Relaxation rate of a birth–death process with pairwise autocatalysis

A count n = 0, 1, 2, … rises by one at rate b(n) = 6 + 2n(n − 1) (inflow + pairwise autocatalysis) and falls by one at rate d(n) = 0.2n(n − 1)(n − 2) + 0.5n(n + 3) (three-body loss + recombination with an excess partner). Bound the generator's gap Δ, with no cut-off on n.

Bounds are rounded outwards (lower ones down, upper ones up), and the constant B in Hardy's inequality is rounded up. Percentages come from the printed bounds.

For any observable f, the differences f(n+1) − f(n) decay under a tridiagonal matrix whose row n is −d(n), a(n) = b(n) + d(n+1), −b(n+1). Constants drop out, so its lowest level is Δ. A positive trial vector with successive ratios v(n) gives Chen's Barta-type bound Δ ≥ inf κ(n), κ = a(n) − d(n)/v(n−1) − b(n+1)v(n).
With v = 1, κ = 0.6n² − 3.6n + 2, and runs 2, −1, −2.8, −3.4, −2.8, −1, …. Its least value is at n = 3, and gives no bound.

From π(n+1)/π(n) = b(n)/d(n+1), the equilibrium π runs 0.034, 0.102, 0.123, 0.120, 0.115, 0.108, 0.097, 0.083, 0.067, 0.051, 0.037, 0.025, 0.016, 0.0096, 0.0055, 0.0030, …, with median 5. Hardy's inequality gives Δ ≥ 1/(4B), where B is the largest product of a tail's probability and the resistance Σ1/(πb) between it and the median. From the unrounded π, the largest on each side are 0.136 × 3.20 for n ≤ 1 and 0.301 × 0.357 for n ≥ 7. So Δ ≥ 1/(4 × 0.436) ≥ 0.573.

To force κ ≥ x, take p(n) = b(n+1)v(n) from the pivots p(n) = a(n) − x − b(n)d(n)/p(n−1):
n | b | d | a | p at x = 2.19, rounded down | at 2.21, up
0 | 6 | 0 | 8 | 5.81 | 5.79
1 | 6 | 2 | 11 | 6.744 | 6.718
2 | 10 | 5 | 20.2 | 10.59 | 10.55
3 | 18 | 10.2 | 36.8 | 17.27 | 17.19
4 | 30 | 18.8 | 62 | 27.15 | 26.99
5 | 46 | 32 | 97 | 40.59 | 40.26
6 | 66 | 51 | 143 | 57.88 | 57.19
7 | 90 | 77 | 201.2 | 79.27 | 77.82
8 | 118 | 111.2 | 272.8 | 105 | 102
9 | 150 | 154.8 | 359 | 135.6 | 129.2
10 | 186 | 209 | 461 | 172.1 | 158
11 | 226 | 275 | 580 | 216.6 | 184.5
12 | 270 | 354 | 717.2 | 273.7 | 197
13 | 318 | 447.2 | 873.8 | 352 | 149.8
14 | 370 | 555.8 | 1051 | 464.5 | −324
15 | 426 | 681 | 1250 | – | –
As p(14) ≥ b(15), continue with v = 1. Then κ(15 + j) − 2.19 ≥ 0.6j² + 14.4j + 80.81 ≥ 0, so Δ ≥ 2.19. The pivot −324 shows that a finite block has a level at or below 2.21, so Δ ≤ 2.21.

The same two tests, with x optimized:
pivots kept | tail v | Δ ≥ | Δ ≤ | width over the best upper bound | seconds
3 | 1 | none | 4.45 | – | 0.04
6 | 1 | none | 2.86 | – | 0.03
9 | 1 | 1.42 | 2.38 | 44% | 0.04
13 | 1 | 2.178 | 2.221 | 2.0% | 0.04
16 | 1 | 2.1982 | 2.2024 | 0.19% | 0.04
19 | 1 | 2.19966 | 2.19998 | 0.015% | 0.05
22 | 1 | 2.19974 | 2.19977 | 0.0014% | 0.03

So 2.19974 ≤ Δ ≤ 2.19977, a width of 0.0014% of the upper bound. Hardy reaches 26% of that bound. The test function n has ⟨b⟩/Var n ≈ 66.99/10.42, about 2.92 times that bound (uncertified).